A lower bound from overlapping impurity models for a C₁₂H₁₀ hydrocarbon with one pentagon and one hexagon in the Hubbard model

The molecule is C₁₂H₁₀, with the SMILES C=CC1=C2C=CC=C2C=CC1=C. Its 12 carbons, numbered in that order, have one π orbital each, and the 13 bonds are 1–2–…–12, 3–11 and 4–8. The Hamiltonian is H = −Σ tᵢⱼhᵢⱼ + U Σ nᵢ↑nᵢ↓, where hᵢⱼ = Σσ (c†ᵢσ cⱼσ + h.c.) hops along a bond. The hopping tᵢⱼ is 1.1 on 1–2, 3–4, 5–6, 7–8, 9–10 and 11–12, and 0.9 on the other bonds, with U = 1.

We bound E₀, the lowest energy of this finite lattice model with 12 π electrons, by writing H as small impurity models plus free electrons.

Bounds are rounded outwards (lower ones down, upper ones up). Gaps and their percentages come from the printed numbers.

The Hückel levels are −2.362, −1.750, −1.489, −1.063, −0.752, −0.497, 0.187, 0.858, 1.355, 1.481, 1.753 and 2.278, so 12 free electrons close a shell below a gap of 0.684. The best determinant found gives −12.806 and a Lanczos vector of spin 0 over 853,776 determinants gives E₀ ≤ −13.032. The difference, 0.226, serves as the correlation energy.

Let P be the spin-summed density matrix of free electrons at a temperature τ. For τ = 0.2, the best of seven tried for single atoms, the chemical potential is −0.12 and the occupations, each rounded from its full value, are over 1.99 (×3), 1.98, 1.92, 1.73, 0.35, 0.01 and under 0.01 (×4). In P, atom i is tied to just one other orbital, its bath fᵢ ∝ Σ Pᵢⱼcⱼ over j ≠ i. Since n↑n↓ = 0.5(n − 1)² + 0.5(n − 1), we take from H, for each atom, the two-orbital piece 0.5(nᵢ − 1)² − vΣσ(c†ᵢσfᵢσ + h.c.) + a(nᵢ − 1) + b(Σσ f†ᵢσfᵢσ − 1), with fᵢ normalized. What remains has no interaction, and the lowest energies of all the parts add up to a lower bound, although the fᵢ overlap. A piece's lowest energy is taken over all electron numbers. Below, fᵢ is row i of 100P, rounded and without its smallest entries; v, a and b are tuned; and the slack is the piece's mean in the trial state less its bound.

atom | fᵢ ∝ | v | a | b | energy ≥ | slack
1 | 88c₂ − 22c₄ + 10c₆ − 10c₁₁ + 8c₇ + 7c₃ + 7c₉ − 7c₁₂ − 5c₅ − 5c₈ + 3c₁₀ | 0.28 | 0.01 | −0.08 | −0.3661 | 0.018
2 | 88c₁ + 42c₃ − 10c₁₂ − 8c₅ − 5c₈ + 4c₇ | 0.53 | 0.47 | 0.43 | −0.8396 | 0.009
3 | 65c₄ + 42c₂ + 40c₁₁ − 19c₆ − 15c₉ − 13c₇ + 9c₁₂ + 8c₈ + 7c₁ + 6c₅ − 4c₁₀ | 0.31 | −0.08 | −0.19 | −0.4227 | 0.034
4 | 65c₃ + 45c₅ + 42c₈ − 22c₁ − 15c₁₀ − 15c₁₂ − 12c₇ − 10c₆ + 3c₉ | 0.58 | 0.27 | 0.39 | −0.9406 | 0.017
5 | 75c₆ + 45c₄ − 20c₈ − 9c₇ + 9c₁₀ − 9c₁₂ − 8c₂ + 6c₃ − 5c₁ − 5c₁₁ − 3c₉ | 0.3 | 0.21 | 0.27 | −0.4013 | 0.027
6 | 75c₅ + 51c₇ − 19c₃ + 10c₁ − 10c₄ − 10c₈ − 10c₉ + 8c₁₂ + 5c₁₀ + 5c₁₁ | 0.42 | 0.22 | 0.33 | −0.6303 | 0.016
7 | 67c₈ + 51c₆ − 18c₁₀ + 17c₁₂ − 13c₃ − 12c₄ − 9c₅ + 8c₁ + 4c₂ | 0.32 | 0.2 | 0.29 | −0.4399 | 0.027
8 | 67c₇ + 45c₉ + 42c₄ − 20c₅ − 13c₁₁ − 10c₆ + 8c₃ − 5c₁ − 5c₂ − 5c₁₂ | 0.33 | 0.16 | 0.26 | −0.4592 | 0.031
9 | 80c₁₀ + 45c₈ − 22c₁₂ − 15c₃ − 10c₆ + 7c₁ + 3c₄ − 3c₅ | 0.39 | 0.36 | 0.35 | −0.5692 | 0.017
10 | 80c₉ + 42c₁₁ − 18c₇ − 15c₄ + 9c₅ + 5c₆ − 4c₃ + 4c₁₂ + 3c₁ | 0.27 | 0.2 | 0.23 | −0.3454 | 0.031
11 | 78c₁₂ + 42c₁₀ + 40c₃ − 13c₈ − 10c₁ − 5c₅ + 5c₆ | 0.56 | 0.57 | 0.52 | −0.8986 | 0.014
12 | 78c₁₁ − 22c₉ + 17c₇ − 15c₄ − 10c₂ + 9c₃ − 9c₅ + 8c₆ − 7c₁ − 5c₈ + 4c₁₀ | 0.21 | −0.01 | −0.18 | −0.2485 | 0.033

The 12 pieces add up to at least −6.5614. H's one-body matrix less theirs has eigenvalues e = −2.034, −1.480, −1.131, −0.737, −0.323, −0.321, −0.318, −0.315, −0.006, 0.084, 0.422 and 0.959, and the remainder is Σ e(n − 1) over those orbitals. With 12 electrons Σ e(n − 1) is at least −6.853, so E₀ ≥ −6.853 − 6.5614 = −13.4144. The 12 pieces' slacks add up to 0.274, which is 72% of the 0.3824 between this and the upper bound. The pieces take so much hopping that the gap at the Fermi level shrinks from 0.684 to almost nothing in the remainder.

With P unrounded, τ sets how far the baths reach. A piece can also be a bond with its baths (orthogonalized to it and each other), any one-body terms and tuned shares of U. Each bound is found and verified in about 0.4 s for atoms and 3.0 s for bonds, and gaps are shares of the correlation energy.

τ | neighbours' share of Σ Pᵢⱼ², i ≠ j | E₀ ≥ from 12 atoms | gap | E₀ ≥ from 13 bonds | gap
0.1 | 87% | −13.408 | 166% | −13.129 | 43%
0.2 | 90% | −13.387 | 157% | −13.165 | 59%
0.3 | 93% | −13.416 | 170% | −13.171 | 62%
0.5 | 96% | −13.530 | 220% | −13.171 | 62%
0.7 | 98% | −13.668 | 281% | −13.186 | 68%
1 | 99% | −13.801 | 340% | −13.211 | 79%
2 | 99.9% | −13.940 | 402% | −13.250 | 96%

Without baths, the bounds and gaps are −15.706 (1183%) for atoms, −14.607 (697%) for bonds, −13.944 (404%) for triples and −13.463 (191%) for connected sets of four. At best, −13.129 ≤ E₀ ≤ −13.032. At other U, the best of those temperatures give:

U | best determinant | E₀ ≤ | τ | E₀ ≥ from atoms | gap | τ | E₀ ≥ from bonds | gap
0.5 | −14.314 | −14.370 | 0.1 | −14.467 | 173% | 0.1 | −14.398 | 50%
2 | −9.804 | −10.710 | 0.5 | −11.669 | 106% | 0.7 | −11.041 | 37%
4 | −5.732 | −7.413 | 1 | −9.096 | 100% | 1 | −7.958 | 32%
8 | −2.987 | −4.270 | 2 | −5.846 | 123% | 2 | −4.700 | 34%